Free energy of the Ising antiferromagnet on a two-dimensional net with coordination 4 and 5

The infinite net has sites A, B, C and D in each cell (x,y). The bonds are A–B, A–B(1,0), A–C, A–C(0,−1), B–C, B–D, B–D(0,−1), C–D, C–D(1,0) and their translates, where a bare letter means cell 0. Each site has a spin + or −, and δᵢⱼ is 1 for equal spins and 0 otherwise. The Boltzmann weight has a factor (2/5)^δᵢⱼ for each bond. Up to a shift of the energy's zero, that is H = −ΣJσᵢσⱼ with βJ = −0.458. Z sums these weights on a box of N sites with free boundaries. Bound p = lim (ln Z)/N, which is −βf per site.

Bounds are rounded outwards (lower ones down, upper ones up). Gaps and percentages come from the printed numbers.

Give the states +, − independent probabilities (1/22, 21/22) on A and D; (12/13, 1/13) on B and C. By Gibbs–Bogoliubov, p is at least any state's entropy plus its mean log weight, here 0.22805 + 0.44527 ln(2/5), so p ≥ −0.1800.

Order the sites by y, then x, then letter, and write the weight as a product of one factor W per site, which depends on that site and on a few earlier ones, its shield. Summing over the last site turns its W into a number R(shield), and so on backwards, so each site multiplies Z by between min R and max R. Moving a positive factor from some sites in one W to their translates in another leaves p unchanged, and can make R more even. Each site is numbered 0, and its shield 1, 2, … is the first k of its list, but always includes those before the semicolon, with which it interacts.
A: C(0,−1); A(−1,0), D(0,−1), D(1,−1), C(−1,0), C(1,−1), D(2,−1), C(2,−1), D(−1,0), D(3,−1)
B: A, A(−1,0), D(0,−1); C(−1,0), D(1,−1), C(1,−1), D(−1,0), D(2,−1), C(−2,0), C(2,−1)
C: B, A; C(−1,0), D(1,−1), C(1,−1), D(2,−1), D(−1,0), C(2,−1), C(−2,0), D(3,−1)
D: C, B, C(−1,0); D(−1,0), C(−2,0), D(−2,0), A, D(1,−1), C(1,−1), C(−3,0)
Shield states are listed up to reversing all spins.

With nothing moved, only the sites that interact with site 0 matter.
A: W = (2/5)^δ₀₁, and R = 2/5 + 1 = 7/5 always.
B: W = (2/5)^(δ₀₁ + δ₀₂ + δ₀₃), so R(+++) = 8/125 + 1 = 133/125, R(++−) = R(+−+) = R(+−−) = 4/25 + 2/5 = 14/25.
C: W = (2/5)^(δ₀₁ + δ₀₂), so R(++) = 4/25 + 1 = 29/25, R(+−) = 2×2/5 = 4/5.
D: W = (2/5)^(δ₀₁ + δ₀₂ + δ₀₃), so R(+++) = 8/125 + 1 = 133/125, R(++−) = R(+−+) = R(+−−) = 4/25 + 2/5 = 14/25.
Hence 7/5 × 14/25 × 4/5 × 14/25 ≤ e^(4p) ≤ 7/5 × 133/125 × 29/25 × 133/125, and −0.262 ≤ p ≤ 0.153.

At k = 1, move factors from 1,2 of C to 0,1 of B.
A: W = (2/5)^δ₀₁, and R = 2/5 + 1 = 7/5 always.
B: W = (2/5)^(δ₀₁ + δ₀₂ + δ₀₃) · (3/2)^δ₀₁, so R(+++) = 12/125 + 1 = 137/125, R(++−) = R(+−+) = 6/25 + 2/5 = 16/25, R(+−−) = 3/5 + 4/25 = 19/25.
C: W = (2/5)^(δ₀₁ + δ₀₂) · (2/3)^δ₁₂, so R(++) = 8/75 + 2/3 = 58/75, R(+−) = 2×2/5 = 4/5.
D: W = (2/5)^(δ₀₁ + δ₀₂ + δ₀₃), so R(+++) = 8/125 + 1 = 133/125, R(++−) = R(+−+) = R(+−−) = 4/25 + 2/5 = 14/25.
Hence 7/5 × 16/25 × 58/75 × 14/25 ≤ e^(4p) ≤ 7/5 × 137/125 × 4/5 × 133/125, and −0.237 ≤ p ≤ 0.067.

At k = 3, move factors from 1,2 of B to 0,2 of A; 1,3 of B to 0,3 of A; 1,2 of C to 0,1 of B; 1,2 of D to 0,1 of C; 1,3 of D to 0,3 of C and 2,3 of D to 1,3 of C.
A: W = (2/5)^δ₀₁ · (6/5)^(δ₀₂ + δ₀₃), so R(+++) = 72/125 + 1 = 197/125, R(++−) = R(+−+) = 12/25 + 6/5 = 42/25, R(+−−) = 2/5 + 36/25 = 46/25.
B: W = (2/5)^(δ₀₁ + δ₀₂ + δ₀₃) · (5/6)^(δ₁₂ + δ₁₃) · (10/7)^δ₀₁, so R(+++) = 4/63 + 25/36 = 191/252, R(++−) = R(+−+) = 4/21 + 1/3 = 11/21, R(+−−) = 4/7 + 4/25 = 128/175.
C: W = (2/5)^(δ₀₁ + δ₀₂) · (7/10)^δ₁₂ · (7/5)^(δ₀₁ + δ₀₃) · (5/4)^δ₁₃, so R(+++) = 0.274 + 0.875 = 1.149, R(++−) = 0.157 + 0.980 = 1.137, R(+−+) = 0.980 + 0.500 = 1.480, R(+−−) = 2×0.560 = 1.120.
D: W = (2/5)^(δ₀₁ + δ₀₂ + δ₀₃) · (5/7)^(δ₁₂ + δ₁₃) · (4/5)^δ₂₃, so R(+++) = 32/1225 + 20/49 = 76/175, R(++−) = R(+−+) = 4/35 + 2/7 = 2/5, R(+−−) = 8/25 + 16/125 = 56/125.
Hence, rounding outwards, 197/125 × 11/21 × 1.120 × 2/5 ≤ e^(4p) ≤ 46/25 × 191/252 × 1.480 × 56/125, and −0.249 ≤ p ≤ −0.019.

At k = 4, move factors from 1,4 of A to 3,0 of D; 1,3 of B to 0,3 of A; 2,3 of B to 0,4 of A; 1,2 of C to 0,1 of B; 1,3 of C to 0,4 of B; 2,3 of D to 0,4 of B; 1,2 of D to 0,1 of C and 1,3 of D to 0,3 of C.
A: W = (2/5)^δ₀₁ · (9/8)^δ₁₄ · (5/4)^δ₀₃ · (10/7)^δ₀₄, so R(++−+) = R(+−−+) = 9/14 + 45/32 = 459/224, R(++−−) = R(+−−−) = 2/5 + 25/14 = 153/70, and otherwise R = 27/14.
B: W = (2/5)^(δ₀₁ + δ₀₂ + δ₀₃) · (4/5)^(δ₀₄ + δ₁₃) · (7/10)^(−δ₀₄ + δ₂₃) · (3/2)^δ₀₁, so R(++++) = 0.6214, R(+++−) = 0.6938, R(++−+) = 0.6743, R(++−−) = 0.2400 + 0.4571 = 0.6971, R(+−++) = 0.2194 + 0.3200 = 0.5394, R(+−+−) = 0.5577, R(+−−+) = 0.5920, R(+−−−) = 0.5480.
C: W = (2/5)^(δ₀₁ + δ₀₂) · (2/3)^δ₁₂ · (5/4)^δ₁₃ · (11/8)^δ₀₁ · (10/7)^δ₀₃, so R(++++) = R(+++−) = 11/42 + 5/6 = 23/21, R(++−+) = R(++−−) = 11/75 + 20/21 = 577/525, R(+−++) = R(+−+−) = 55/56 + 1/2 = 83/56, R(+−−+) = R(+−−−) = 11/20 + 4/7 = 157/140.
D: W = (2/5)^(δ₀₁ + δ₀₂ + δ₀₃) · (8/9)^δ₀₃ · (7/10)^(δ₁₃ + δ₂₃) · (8/11)^δ₁₂, so R(++++) = R(+++−) = 0.02027 + 0.35636 ≈ 0.3766, R(++−+) = R(++−−) = 0.1163636 + 0.2585859 ≈ 0.3749, and otherwise R = 0.3796.
Hence, rounding outwards, 27/14 × 0.5394 × 23/21 × 0.3749 ≤ e^(4p) ≤ 153/70 × 0.6972 × 83/56 × 0.3796, and −0.213 ≤ p ≤ −0.038.

Next, arbitrary moved factors are optimized for each side separately, the lower one by a local search. The upper bound is then the Markov entropy decomposition, which replaces the entropy per site by that of a site given its shield. Gaps are relative to Δ = p + 0.3377, the gain over uniformly random states, which is 0.218 at the midpoint of the best bounds.
k | shield states | p ≥ | p ≤ | gap/Δ | time
1 | 11 | −0.161 | −0.006 | 71% | 0.2 s
2 | 12 | −0.160 | −0.039 | 56% | 0.2 s
3 | 16 | −0.155 | −0.059 | 44% | 0.3 s
4 | 32 | −0.144 | −0.082 | 28% | 0.3 s
6 | 128 | −0.130 | −0.110 | 9.2% | 0.5 s
8 | 512 | −0.1246 | −0.1157 | 4.1% | 2 s
10 | 2,048 | −0.1223 | −0.1179 | 2.0% | 21 s

The Bethe approximation, −0.1094, lies 3.9% of Δ above the best upper bound. At k = 8, the upper bound is 0.153 with nothing moved, no better with one-site factors, −0.1133 with pairs, no better with triples and −0.1157 with four-site factors, as with all factors.

The local distribution that attains the k = 10 upper bound has, uncertified, ⟨δᵢⱼ⟩ = 0.278, against 0.198 in the product state. With the weight (2/5)^(δᵢⱼ) changed to w^(δᵢⱼ), the bounds on p are these.
w | product state ≥ | k = 8 ≥ | k = 8 ≤
1/6 | −0.446 | −0.44523 | −0.44433
1/4 | −0.337 | −0.3345 | −0.3288
1/3 | −0.249 | −0.238 | −0.215
2/5 | −0.180 | −0.1246 | −0.1157
1/2 | −0.058 | 0.0367 | 0.0386
3/5 | 0.118 | 0.18640 | 0.18676
3/4 | 0.369 | 0.391607 | 0.391623